Four polarized electrons on a sphere around a monopole

Four polarized electrons move on a continuous sphere of radius R = 3 bohr, pierced evenly by eight flux quanta (all Landau levels, no Zeeman term). In units of R and ħ²/mR², and with kinetic momenta π, H = Σ½πᵢ² + ΣV over six pairs, with V = 3/r along the chord r. E is the lowest level with L = 8.

Bounds are rounded outwards (lower ones down, upper ones up). Gaps come from the printed numbers.

Shells l = 4, 5, 6, 7, … have energies 2, 7, 13, 20, … This symmetry first occurs in the configuration (4)⁴, and has 1, 7, 14, 7, 10, 30, 8, … multiplets at kinetic energies 8, 13, 18, 19, 23, 24, 26, … So r ≤ 2 gives E ≥ 8 + 6 × 1.5 = 17.

In Legendre polynomials 1/r = ΣPₖ and r = 4/3 − (4/5)P₁ − (4/21)P₂ − (4/45)P₃ − (4/77)P₄ − … By exchange symmetry and angular momentum J, that state and the first of some other symmetries have these numbers of pairs.
pair | J | ⟨1/r⟩ = ⟨P₀⟩ + ⟨P₁⟩ + … | ⟨r⟩ | L = 8 | L = 7 | L = 5 | L = 3
(4)², antisymmetric | 1 | 1 − 19/25 + 119/275 − 49/275 + 7/143 + … = 228/425 | 3024/1615 | 19/30 | 1/10 | 8/15 | 5/6
(4)², antisymmetric | 3 | 1 − 14/25 + 334/3025 + 191/3025 − 73/1573 + … ≈ 0.57654 | 1.7568 | 364/495 | 628/495 | 322/165 | 47/33
(4)², antisymmetric | 5 | 1 − 1/5 − 133/605 + 49/605 + 581/20449 + … ≈ 0.67882 | 1.5269 | 337/234 | 529/234 | 47/39 | 13/6
(4)², antisymmetric | 7 | 1 + 8/25 − 392/3025 − 392/3025 − 784/20449 + … ≈ 1.0171 | 1.1157 | 1369/429 | 339/143 | 991/429 | 52/33
For L = 8, first order is 8 + 3 × (0.3398 + 0.4240 + 0.9776 + 3.2457), so E ≤ 22.962. Bazley's V ≥ Π(ΠV⁻¹Π)⁻¹Π, with Π projecting on this configuration, puts 1/⟨r⟩ for ⟨1/r⟩, giving 8 + 3 × (0.3382 + 0.4186 + 0.9432 + 2.8602) ≈ 21.681, but the untouched levels start at 13, so only that much is proved.

Projecting V + c on all products under a kinetic cut leaves the others above cut − 6c. For example 1/(V + 2.7) ≈ 0.194 − 0.0650P₁ − 0.0334P₂ − 0.0201P₃ − … Against Rayleigh–Ritz there, relative to the Coulomb shift 14.4:
cut | multiplets | c | lower | upper | gap | time
18 | 8 | 0 | 18.000 | 22.521 | 31% | 50 ms
24 | 39 | 0.2 | 22.271 | 22.420 | 1.0% | 0.18 s
31 | 132 | 1.4 | 22.341 | 22.394 | 0.37% | 0.66 s
39 | 294 | 2.7 | 22.359 | 22.387 | 0.19% | 2.5 s
At the last cut c = 0 would give 22.349. Altogether 22.359 ≤ E ≤ 22.387. In the trial state's main configurations, the projected (and trial) state has weight 0.920 (0.917) in (4)⁴, 0.071 (0.073) in (4)³(5), 0.006 (0.006) in (4)²(5)², 0.002 (0.002) in (4)³(6) and 0.001 (0.001) in (4)²(5)(6), and its pairs average P₁ ≈ −0.096 (−0.097), P₂ ≈ −0.082 (−0.083) and P₃ ≈ −0.059 (−0.060).

The same method encloses those other symmetries' lowest levels.
symmetry | first in | first order | lowest level | against E
L = 7 | (4)⁴ | 8 + 3 × (0.0536 + 0.7314 + 1.5346 + 2.4112) ≈ 22.192 | [21.720, 21.761] | 0.598 to 0.667 below
L = 5 | (4)⁴ | 8 + 3 × (0.2861 + 1.1251 + 0.8181 + 2.3495) ≈ 21.736 | [21.291, 21.338] | 1.021 to 1.096 below
L = 3 | (4)⁴ | 8 + 3 × (0.4471 + 0.8211 + 1.4708 + 1.6027) ≈ 21.025 | [20.800, 20.842] | 1.517 to 1.587 below